Delsarte–Yudin and Cohn–Woo three-point bounds for 35 particles on the sphere S⁴ with the Coulomb repulsion 1/r

N = 35 classical particles lie on the unit sphere in ℝ⁵, and r is the chord between two. The energy E sums 1/r over all 595 pairs, and E₀ is its minimum.

Bounds are rounded outwards (lower ones down, upper ones up). The percentages that pairs and triples leave or close come from the printed bounds, and shares of the slack are rounded so that they add up.

With t = x·y = 1 − r²/2, a pair has f(t) = 1/(2 − 2t)^(1/2). The zonal polynomials of S⁴ are P₁ = t, P₂ = (5t² − 1)/4, P₃ = (7t³ − 3t)/4, P₄ = (21t⁴ − 14t² + 1)/8, P₅ = (33t⁵ − 30t³ + 5t)/8, P₆ = (429t⁶ − 495t⁴ + 135t² − 5)/64, … By the addition theorem, each structure factor S_k = 1 + (2/35) Σ_pairs P_k(t) is a sum of squares. For h = Σ c_k P_k,
E = 612.5 c₀ − 17.5 h(1) + Σ_pairs (f − h) + 17.5 Σ_(k≥1) c_k S_k,
so E₀ ≥ 612.5 c₀ − 17.5 h(1) if h ≤ f and c₁, c₂, … ≥ 0.

Where should h touch f? The uniform moments are ⟨t^j⟩ = 0, 1/5, 0, 3/35, 0, 1/21, … If S₁ to S_m vanished, a particle's 34 partners would have Σ t^j = 35⟨t^j⟩ − 1 = −1, 6, −1, 2, −1, 2/3, … up to j = m. Rule m, the Gauss or Radau quadrature for these sums, puts w partners at each root t of a polynomial. As f's derivatives are nonnegative, its Hermite interpolant there is an h ≤ f. Each has c_k ≥ 0, and proves E₀ ≥ 17.5 Σ w f. The last column is the rule's own 1 + Σ w P_(m+1)(t), which no real configuration can make negative. All entries are calculated from the unrounded t and w.
m | polynomial | t (w) | f(t) | lower bound | S_(m+1)
1 | 34t + 1 | −1/34 (34) | 0.6969 | 414.6 | −7.5
2 | (t + 1)(33t − 5) | −1 (5.34), 5/33 (28.66) | 0.5000, 0.7676 | 431.7 | −7.4
3 | 29t² + 4t − 5 | −0.490 (15.4), 0.352 (18.6) | 0.5793, 0.8784 | 442.02 | −2.2
4 | (t + 1)(35t² − 2t − 5) | −1 (1.31), −0.350 (17.16), 0.408 (15.52) | 0.5000, 0.6085, 0.9187 | 443.834 | −0.94
5 | 21t³ + 14t² − 5t − 2 | −0.815 (3.25), −0.275 (16.28), 0.424 (14.47) | 0.5248, 0.6261, 0.9318 | 444.165 | 2.6
At m = 6, the rule has a root outside (−1, 1). Rule 5 has S₇ = 2.8, S₈ = −0.69, S₉ = 0.22, S₁₀ = 1.5, S₁₁ = 1.1. Imposing S_k ≥ 0 up to k = 20 gives 444.191.

For an explicit h of degree 5, round the nodes to −0.8, −0.8, −0.3, −0.3, 0.4, 0.4 (doubled where h is tangent). Calculated unrounded and shown to 6 decimals, f's divided differences are
order 0: 0.527046, 0.527046, 0.620174, 0.620174, 0.912871, 0.912871
order 1: 0.146402, 0.186255, 0.238528, 0.418139, 0.760726
order 2: 0.079706, 0.104547, 0.256587, 0.48941
order 3: 0.049682, 0.1267, 0.332605
order 4: 0.064181, 0.171587
order 5: 0.089505
h = 0.527046 + 0.146402(t + 0.8) + 0.079706(t + 0.8)² + 0.049682(t + 0.8)²(t + 0.3) + 0.064181(t + 0.8)²(t + 0.3)² + 0.089505(t + 0.8)²(t + 0.3)²(t − 0.4)
= 0.706353 + 0.349715t + 0.269322t² + 0.26338t³ + 0.225291t⁴ + 0.089505t⁵
= 0.779528 + 0.483903 P₁ + 0.335612 P₂ + 0.196999 P₃ + 0.085825 P₄ + 0.021698 P₅.
Here f − h = (t + 0.8)²(t + 0.3)²(t − 0.4)² f⁽⁶⁾(ξ)/720 ≥ 0, h(1) = 1.90357 and E₀ ≥ 444.14.

Could real particles follow rule 5? Call its shells A, B, C. The polynomials ℓ_a = Σ ℓ_ak P_k that are 1 on shell a and 0 on the others are 0.1243 − 0.2222 P₁ + 1.1951 P₂, 0.3861 − 1.0358 P₁ − 2.1177 P₂, 0.4896 + 1.258 P₁ + 0.9226 P₂. Sums of their products would be uniform averages, so a pair in shell c, at t, would carry 35 Σ ℓ_ak ℓ_bk P_k(t)/n_k − ℓ_a(1)δ_bc − ℓ_b(1)δ_ac triangles with the other sides a and b, where n_k = 1, 5, 14 counts harmonics. The table uses the unrounded t and ℓ, and takes each triangle on one of its sides.
ab on c | Gram determinant | count
AA on A | −2.079 | 0.14
AB on A | −0.772 | −0.544
AC on A | 0.054 | 2.657
BB on A | 0.06 | 5.609
BC on A | 0.27 | 11.215
CC on A | −0.318 | 0.594
BB on B | 0.731 | 6.944
BC on B | 0.733 | 7.216
CC on B | 0.465 | 5.01
CC on C | 0.613 | 7.695
The count is negative for AB on A. The count is positive, although a negative determinant forbids the triangle, for AA on A and CC on A.

For three distinct particles x, y, z let u = x·y, v = x·z, p = y·z − uv and q = (1 − u²)(1 − v²). The zonal polynomials of the azimuths about x become Q₀ = 1, Q₁ = p, Q₂ = (4p² − q)/3, Q₃ = 2p³ − pq, Q₄ = (16p⁴ − 12p²q + q²)/5, Q₅ = (16p⁵ − 16p³q + 3pq²)/3, … Averaged over triples, M_k[i, j] = 33⟨u^i v^j Q_k⟩ + ⟨u^(i+j) (1 − u²)^k⟩ is positive semidefinite, by the same addition theorem, and the Gram determinant requires q ≥ p². A semidefinite program adds this up to total degree D, and interval arithmetic verifies its bound.
D | moments | nearest shells t (w) with w > 0.06, uncertified | lower bound | seconds
10 | 66 | −1 (0.2), −0.91 (1.3), −0.49 (7.4), −0.18 (11.2), 0.43 (13.9) | 444.244 | 1.0
12 | 101 | …, −0.53 (5.9), −0.24 (10.8), −0.003 (2.2), 0.42 (12.2), 0.5 (1.6) | 444.299 | 0.6
14 | 146 | …, −0.57 (3), −0.39 (7.6), −0.13 (7.9), 0.33 (2.4), 0.45 (11.6) | 444.317 | 4.6
16 | 203 | …, −0.46 (8), −0.24 (5.5), −0.05 (5.2), 0.41 (8.3), 0.47 (5.3) | 444.348 | 26

The best of 1000 numerical descents has, numerically, 35 inequivalent sites, with t from −0.996 to 0.577. Its verified energy gives 444.348 ≤ E₀ ≤ 444.536. Random positions average 476.00, so the correlation energy (the amount that the upper bound saves) is 31.46. Pairs alone leave 1.1% of the correlation energy. Triples close 15.4% of that at D = 10, 31.3% at D = 12, 36.5% at D = 14 and 45.5% at D = 16, leaving 0.60%.

At D = 12 the gain over pairs (uncertified) falls to 90% without M₀, 13% without M₁, 44% without M₂ and 70% without M₃. It stays above 95% without any one of q ≥ p², M₄ and M₅. These tests don't cover the other constraints. At D = 16, S₁ to S₉ are 0, 0.00049, 0, 0.0016, 0.098, 3.0, 1.2, 0.91, 0.13 in the relaxed optimum (where 0 means under 10⁻⁴) and 4.1×10⁻⁷, 0.00072, 0.0012, 0.012, 0.20, 3.0, 1.0, 0.77, 0.40 in the trial. On the trial, the certificate's slack comes from penalized triangles (42%), M₄ (16%), M₂ (15%), M₃ (12%), M₁ (9%) and smaller terms (6%). No pair's slack can exceed the gap, so interval bounds on it show that a ground state has every r ≥ 0.33.